Stark shift of dimethylsilane at 40 kV/cm

Treat dimethylsilane (SMILES C[SiH2]C) as a rigid rotor with principal axes a, b and c, ignoring nuclear spin. Its calculated dipole (B3LYP/def2-SVPD) is 0.73 D along the b axis. With no angular momentum about the field, a state is a function of the field's direction n = (x, y, z) in the frame (a, b, c). In GHz, with its rounded rotational constants, a coupling of 0.5034 per D·kV/cm and L = −i n×∇ on the unit sphere,

H = 16.6 L_x² + 5.78 L_y² + 4.79 L_z² − 14.7y.

Bound its lowest eigenvalue E, and how well 40 kV/cm orients the dipole. All claims are about this model, not about experiment.

Bounds, including derived ones and any figure marked "at least", are rounded outwards (lower ones down, upper ones up). Gaps and percentages come from the printed bounds.

The field term alone gives E ≥ −14.7. To use the kinetic energy, take Barta's bound E ≥ min Hψ/ψ with ψ = exp(k·n). The linear part of this local energy is (21.39k_y − 14.7)y, when k_x = k_z = 0, and the rest is −16.6(n×k)_x² − 5.78(n×k)_y² − 4.79(n×k)_z². Cancelling the linear part, with k ≈ (0, 0.687, 0), proves E ≥ −7.85. The better choice k = (0, 0.5, 0) has

Hψ/ψ ≈ −4.005y − 1.198x² − 4.15z².

Add 4.16(x² + y² + z² − 1), which is zero, and complete the squares:

2.962x² + 4.16(y − 0.4814)² + 0.01z² − 5.124.

Done in exact fractions, this gives E ≥ −5.13.

From above, k = (0, 0.62, 0) has |⟨n⟩| = coth 2|k| − 1/(2|k|) = 0.376343, with |k| = 0.620000, and energy (0.376343/0.620000)(10.695·0.62² − 14.7·0.62). Hence E ≤ −3.036.

For a convergent ladder, keep the spherical harmonics up to J, and within the rest replace the field term by its minimum, −14.7. That lowers H and leaves only shell J + 1 coupled; higher shells lie above 4.79(J + 2)(J + 3) − 14.7. At J = 0 the coupled levels solve E = −14.7²/[3(6.69 − E)], the rest of shell 1 lies at −4.13 and 7.68, and the bound is the least of all these.

J | lower | Ritz (upper) | gap/|E| | time
0 | −5.8 | 0 | 189% | 4 ms
1 | −3.13 | −2.95 | 5.9% | 4 ms
2 | −3.0704 | −3.0686 | 0.059% | 5 ms
3 | −3.0700248 | −3.0700174 | 0.00024% | 6 ms
4 | −3.0700239 | −3.0700238 | 3.3×10⁻⁶% | 7 ms

So the exponentials miss E by 67% from below and 1.1% from above, and the ladder passes them at J = 1 and J = 2. Second-order perturbation theory, −(14.7²/21.39)/3 = −3.367, is too low by at least 0.29. Harmonic libration about the field, with quanta 11.87 and 22.09, gives half their sum less 14.7, or 2.28, too high by at least 5.3.

E is concave in the field, and its slope against the relative field is −14.7⟨cos⟩, for the angle between dipole and field. At 39.6 and 40.4 kV/cm it is at least −3.01373 and −3.12673, against at most −3.07002 midway. So (−3.01373 + 3.07002)/0.01 ≤ 14.7⟨cos⟩ ≤ (−3.07002 + 3.12673)/0.01, and for dimethylsilane ⟨cos⟩ lies in [0.3829, 0.3858]. The next eigenvalue of this H, 10.57 above E without a field, lies in [9.204217, 9.204219] by the last row's matrices, which is 12.2742 to 12.2743 above it.

Gaps and ratios use the printed bounds unless stated. Intermediate decimals and uncertified values are each rounded from full precision. The comparisons with E use the table's best bounds, which are tighter than the worked exponentials'.